Sturmian bounds for Li₂H₁₀¹⁵⁺ as a staggered pentagonal dumbbell

Nucleus 1 (charge 3) is at (0,0,0.6); nucleus 2 (charge 3) is at (0,0,−0.6); nuclei 3–7 (charge 1) are at height z = 1.2, 0.85 from the z axis, at azimuths 0°, 72°, …, 288°; nuclei 8–12 (charge 1) are at height z = −1.2, 0.85 from the z axis, at azimuths 36°, 108°, …, 324°. They are held fixed. An electron in ℝ³, at distances r₁, …, r₁₂ from them, has H = −½Δ − 3/r₁ − 3/r₂ − 1/r₃ − … − 1/r₁₂ in atomic units. We enclose its ground energy E.

Bounds are rounded outwards (lower ones down, upper ones up), and the ratios Mv/v up for E's lower bound and down for its upper one. Gaps and percentages of −E come from the printed bounds.

The point group D₅d makes the sites within {1,2} and {3–12} equivalent. The table gives the distances Rᵢⱼ, the potential of the other charges Zⱼ, and ⟨H⟩ (rounded up) in each nucleus's own 1s orbital. Distances, overlaps and matrices are shown rounded, but used unrounded.
site | to 1,2 | to 3–12 | Σ Zⱼ/Rᵢⱼ | 1s energy
1 | 1.2 | 1.04 (×5), 1.99 (×5) | 9.82 | −14.2
3 | 1.04, 1.99 | 0.999 (×2), 1.62 (×2), 2.46 (×2), 2.77 (×2), 2.94 | 9.51 | −8.48
Site 1 gives E ≤ −14.2, and merging all 16 units of charge gives E ≥ −128.

In the inner product of −½Δ + k²/2, k/rᵢ = Σₙ Pᵢₙ/n, where Pᵢₙ projects on the n² Sturmians of shell n about site i (hydrogen orbitals, all with exponent k). So H ≥ −k²/2 exactly when K = Σ ZᵢPᵢₙ/n is at most k (Birman–Schwinger). Past shell N, replacing 1/n by 1/(N+1) raises K and gives a lower bound on E, while replacing it by 0 gives an upper bound. As Σₙ Pᵢₙ = 1, either leaves a finite matrix.

For N = 1, K ≤ 8 + ½Σ ZᵢPᵢ₁, and that sum's nonzero eigenvalues are those of Mᵢⱼ = S(Rᵢⱼ)Zⱼ, with the overlap S(R) = (1+kR)e^(−kR). For a positive v, the top one lies between the least and greatest (Mv)ᵢ/vᵢ (Collatz–Wielandt). At k = 9.6, S(0.999) = 0.00072, S(1.04) = 0.00050 and the rest are under 0.0005. With v = 1 the greatest ratio is 3.003. So K ≤ 8 + 3.003/2 ≤ 9.6, and E ≥ −46.08.
For the upper bound, K ≥ Σ ZᵢPᵢ₁. At k = 3.35, S(0.999) = 0.153, S(1.04) = 0.137, S(1.2) = 0.090, S(1.62) = 0.029, S(1.99) = 0.0097, S(2.46) = 0.0025, S(2.77) = 0.00097 and S(2.94) = 0.00057. Here are M, with its columns summed over equivalent sites, and a v:
M | 1,2 | 3–12 | v | Mv/v
1 | 3.270 | 0.736 | 5 | 3.417
3 | 0.442 | 1.370 | 1 | 3.577
So K reaches 3.417 ≥ 3.35, and E ≤ −5.61125.

More shells, with k tuned, give these bounds in interval arithmetic. Only functions invariant under D₅d are needed, as the ground state is positive.
N | functions | tail 16/(N+1) | lower | upper | gap/(−E) | time
1 | 2 | 8 | −45.2 | −5.7 | 269% | 20 ms
2 | 7 | 16/3 | −27.0 | −7.5 | 133% | 20 ms
3 | 16 | 4 | −19.8 | −9.7 | 69% | 20 ms
4 | 30 | 16/5 | −16.9 | −11.6 | 36% | 20 ms
6 | 78 | 16/7 | −15.3 | −13.7 | 11% | 30 ms
8 | 162 | 16/9 | −14.88 | −14.36 | 3.5% | 70 ms
12 | 473 | 16/13 | −14.75 | −14.60 | 1.0% | 0.4 s
16 | 1040 | 16/17 | −14.713 | −14.649 | 0.44% | 2.2 s
20 | 1940 | 16/21 | −14.702 | −14.667 | 0.24% | 10 s
From N = 12 to 20 the gap falls like N^−2.8. The upper bound passes site 1's −14.2 by N = 8. An uncertified Ritz calculation in 570 Gaussians gives −14.688.

A cut only misprices the weight beyond it. Here, uncertified, are the N = 20 trial state's weights ⟨Pᵢₙ⟩ in percent, the Gaussians' ⟨1/rᵢ⟩ = −∂E/∂Zᵢ, and the same derivative of the N = 2 lower bound.
site | n=1 | 2 | 3 | 4 | 5 | 6 | n>6 | ⟨1/rᵢ⟩ | at N=2
1 | 36.2 | 17.1 | 11.2 | 14.3 | 11.7 | 4.4 | 5.1 | 1.95 | 4.87
3 | 0.4 | 2.9 | 11.7 | 22.1 | 19.9 | 12.1 | 30.9 | 0.722 | 2.44
So ⟨−½Δ⟩ ≈ −14.69 + 6×1.95 + 10×0.722 ≈ 4.2. Cutting only some sites from 12 shells to 2 drops the lower bound from −14.75 to −22.86 for {3–12} (55% of −E) and −16.03 for {1,2} (8.7%).

Multiplying every length by t, at N = 12, with the nuclear repulsion U ≥ 76.98/t:
t | E | gap/(−E) | E + U at least
0.25 | [−39.802, −39.783] | 0.048% | 268
0.5 | [−24.423, −24.382] | 0.17% | 129
0.75 | [−18.134, −18.056] | 0.43% | 84.5
1 | [−14.75, −14.60] | 1.0% | 62.2
1.25 | [−12.67, −12.43] | 1.9% | 48.9
1.5 | [−11.32, −10.94] | 3.5% | 40.0
2 | [−9.76, −9.01] | 8.3% | 28.7
E rises with t (Lieb–Simon), so each row's lower bound holds out to the next, starting from −128 at t = 0. That keeps E + U above Li²⁺'s −4.5 for all t ≤ 2.